Levels of a potential that changes its power in two dimensions, bounded by its classical partition function

In the continuum in two dimensions, H = −∇² + V(r) (ħ = 1, mass ½), with V(r) = 0.5√(1 + r⁴). Bound the lowest level E for |m| = 0, 1, 2, 5, 6, 7 and 10, from integrals of the Boltzmann factor e^(−tV). Errors, in brackets, are relative to the kinetic energy.

Bounds are rounded outwards (lower ones down, upper ones up). Errors come from the printed numbers, unless stated otherwise.

Dividing out r^|m| makes each of these levels a ground state in D = 2 + 2|m| dimensions. There the classical partition function is Z = cJ/t^(D/2), with J = ∫r^(D−1) e^(−tV) dr and c = 2^(1−D)/Γ(D/2). Golden–Thompson gives e^(−tE) ≤ Z for every t (Symanzik's bound). One can instead bound the kinetic energy by the density's entropy (log-Sobolev), and then use Gibbs' variational principle. That raises the bound to E ≥ (D ln(e/2) − ln Z)/t, which is exact for an oscillator. For comparison, Hardy's inequality gives E ≥ min[V + 0.25(D − 2)²/r²]. From above, ψ = e^(−tV/2) has the energy ⟨V⟩ + 0.25t²⟨V′²⟩, where V′ = r³/√(1 + r⁴). Integrals are enclosed in interval arithmetic, and errors are measured from the middle of a validated node count's interval.

For m = 0, D = 2, c = 1/2 and 1.64169 < E < 1.64170, with a kinetic energy near 0.657.
- Symanzik, at t = 2.1: J ≈ 0.2767 and ln Z ≈ −2.720, so E ≥ 1.295 (53%).
- Log-Sobolev, at t = 1.5: J ≈ 0.474790, so tE is at least about 0.61371 + 1.84349, and E ≥ 1.6381 (0.55%). Numerically, Gibbs' step causes 78% of the unrounded error.
- The trial state, at t = 1.5: ⟨V⟩ ≈ 0.9882 and ⟨V′²⟩ ≈ 1.18920, so E ≤ 1.658 (2.5%).

The log-Sobolev bound in the other sectors:
|m| | c | t | J | ln Z | lower
1 | 1/8 | 1.46 | 0.782232 | −3.08192 | 2.9515 (0.12%)
2 | 1/64 | 1.44 | 2.389400 | −4.381770 | 4.32144 (0.030%)
5 | 1/245760 | 1.42 | 445.70286 | −8.4163995 | 8.520164 (0.0011%)
6 | 1/5898240 | 1.418 | 3835.0217 | −9.7829662 | 9.928706 (0.00051%)
7 | 1/165150720 | 1.417 | 38301.731 | −11.1574544 | 11.338814 (0.00025%)
10 | 1/7610145177600 | 1.416 | 7.89798169×10⁷ | −15.30199642 | 15.5739819 (0.000045%)

The other two lower bounds, the trial state's upper bound, and the true level with its uncertified kinetic energy:
|m| | Hardy | Symanzik | trial state | E between | ⟨T⟩
1 | 1.56 (102%) | 2.23 (53%) | 2.9608 (0.56%) | 2.95318 and 2.95319 | 1.37
2 | 2.91 (68%) | 3.22 (53%) | 4.3251 (0.15%) | 4.322069 and 4.322070 | 2.09
5 | 7.10 (34%) | 6.28 (53%) | 8.52043 (0.0052%) | 8.5202117 and 8.5202118 | 4.23
6 | 8.51 (29%) | 7.32 (53%) | 9.92884 (0.0022%) | 9.9287309 and 9.9287310 | 4.94
7 | 9.92 (25%) | 8.35 (53%) | 11.338885 (0.0010%) | 11.3388278 and 11.3388279 | 5.64
10 | 14.15 (18%) | 11.46 (53%) | 15.573999 (0.00017%) | 15.57398543 and 15.57398544 | 7.77

Hardy beats Symanzik for |m| = 5, 6, 7 and 10, but never beats log-Sobolev here.